The order of the low levels of Li₂⁴⁺ beside two charges −1 (regular tetrahedron, R = 0.8 bohr)

Two electrons move in the continuum around fixed point charges: Li(1), Li(2), X(1) and X(2) form a regular tetrahedron of edge R, where R = 0.8. In atomic units Ĥ = h₁ + h₂ + 1/r₁₂, with h = −∇²/2 − 3/r_Li(1) − 3/r_Li(2) + 1/r_X(1) + 1/r_X(2). Energies omit the Coulomb energy among the centres, −4·3/0.8 + 1/0.8 + 9/0.8 = −2.5. The point group is C2v, with Li(1) at (0.40, 0, 0.14), Li(2) at (−0.40, 0, 0.14), X(1) at (0, −0.40, −0.42) and X(2) at (0, 0.40, −0.42). Levels are numbered 1¹A₁, 2¹A₁, … in each sector. How much of their order can be proved?

Bounds are rounded outwards (lower ones down, upper ones up). Gaps come from the printed numbers.

The states of h below −0.368 are counted by the eigenvalues above 1 of its Birman–Schwinger kernel. Expanding that in 2024 Sturmians, with a bound on the rest, shows that eigenvalue number 32 is at most 0.972, so there are only 31: 13×a₁ + 8×b₁ + 7×b₂ + 3×a₂. Gaussian orbitals |i⟩ approximate those, and 3×a₁ + a₂ + b₂ + 2×b₁ more allow for correlation. Bounds on their residuals prove h ≥ Σ eᵢ|i⟩⟨i| − 0.368(1 − P), where P projects on all 38. These are the main ones used below, with their radius about the centre of |charge|, their mean inverse distance from each kind of centre (which shows where they sit) and their e:

orbital | √⟨r²⟩ | ⟨1/r_Li(1)⟩ | ⟨1/r_X(1)⟩ | e
1a₁ | 0.626 | 2.28 | 1.23 | −6.587
1b₁ | 0.827 | 2.07 | 1.06 | −4.020
2a₁ | 1.68 | 0.86 | 0.65 | −1.983
1b₂ | 1.48 | 0.88 | 0.77 | −1.908
3a₁ | 1.8 | 0.72 | 0.72 | −1.567
2b₁ | 2.5 | 0.62 | 0.47 | −1.256

Without repulsion a configuration has its bare energy, the sum of its e. A state with an electron outside P is only known to lie above −6.587 − 0.368 = −6.955, a ceiling on every bound from these orbitals. Bazley's projection restores part of the repulsion: by Cauchy–Schwarz, 1/r₁₂ is at least the operator that is (Q r₁₂ Q)⁻¹ on a set Q of configurations and 0 elsewhere, so that replacement lowers every level. Here Q holds all 1444 products, and the true Ĥ in the same space gives upper bounds (66 s). Each gap is relative to the level's distance below the one-electron ion at −6.583.

level | leading configuration (uncertified) | its bare energy | lower | upper | gap
1¹A₁ | (1a₁)² 98% | −6.587 − 6.587 = −13.174 | −11.646 | −11.529 | 2.4%
1³B₁ | 1a₁ 1b₁ over 99% | −6.587 − 4.020 = −10.607 | −9.605 | −9.576 | 0.97%
1¹B₁ | 1a₁ 1b₁ 95% | −6.587 − 4.020 = −10.607 | −8.974 | −8.804 | 7.7%
1³A₁ | 1a₁ 2a₁ 93% | −6.587 − 1.983 = −8.570 | −7.886 | −7.864 | 1.7%
2¹A₁ | 1a₁ 2a₁ 88% | −6.587 − 1.983 = −8.570 | −7.818 | −7.774 | 3.7%
1³B₂ | 1a₁ 1b₂ 94% | −6.587 − 1.908 = −8.495 | −7.763 | −7.738 | 2.2%
1¹B₂ | 1a₁ 1b₂ 89% | −6.587 − 1.908 = −8.495 | −7.704 | −7.660 | 4.1%
2³A₁ | 1a₁ 3a₁ 90% | −6.587 − 1.567 = −8.154 | −7.553 | −7.532 | 2.2%
3¹A₁ | 1a₁ 3a₁ 85% | −6.587 − 1.567 = −8.154 | −7.518 | −7.485 | 3.7%
2³B₁ | 1a₁ 2b₁ 92% | −6.587 − 1.256 = −7.843 | −7.374 | −7.356 | 2.3%
2¹B₁ | 1a₁ 2b₁ 83% | −6.587 − 1.256 = −7.843 | −7.338 | −7.300 | 5.3%

The same calculation puts every other level at −7.144 or above, so exactly 6·1 + 5·3 = 21 states lie lower, counting each level's spin and spatial degeneracy. The proved order is 1¹A₁ < 1³B₁ < 1¹B₁ < 1³A₁ < 2¹A₁ < 1³B₂ < 1¹B₂ < 2³A₁ < 3¹A₁ < 2³B₁ < 2¹B₁.

Separate Temple–Lehmann bounds with correlated Gaussians, listed only where they beat Bazley's and at least halve the gap, narrow 1¹A₁ to [−11.538633, −11.538508], 1³B₁ to [−9.579255, −9.579076], 1¹B₁ to [−8.827395, −8.826720] and 2¹A₁ to [−7.804, −7.783].

Where one configuration makes up at least half of both a triplet and a singlet of the same symmetry, the best of these enclosures test Hund's rule. The means are those of the pure configuration in each spin:

configuration | levels | ⟨r₁₂⟩ | ⟨1/r₁₂⟩ | singlet − triplet | lower level
1a₁ 1b₁ | 1³B₁, 1¹B₁ | 1.10, 0.709 | 1.05, 1.96 | [0.751681, 0.752535] | triplet
1a₁ 2a₁ | 1³A₁, 2¹A₁ | 1.57, 1.50 | 0.756, 0.902 | [0.060, 0.103] | triplet
1a₁ 1b₂ | 1³B₂, 1¹B₂ | 1.48, 1.39 | 0.805, 0.946 | [0.034, 0.103] | triplet
1a₁ 3a₁ | 2³A₁, 3¹A₁ | 1.84, 1.80 | 0.654, 0.745 | [0.014, 0.068] | triplet
1a₁ 2b₁ | 2³B₁, 2¹B₁ | 2.32, 2.31 | 0.519, 0.584 | [0.018, 0.074] | triplet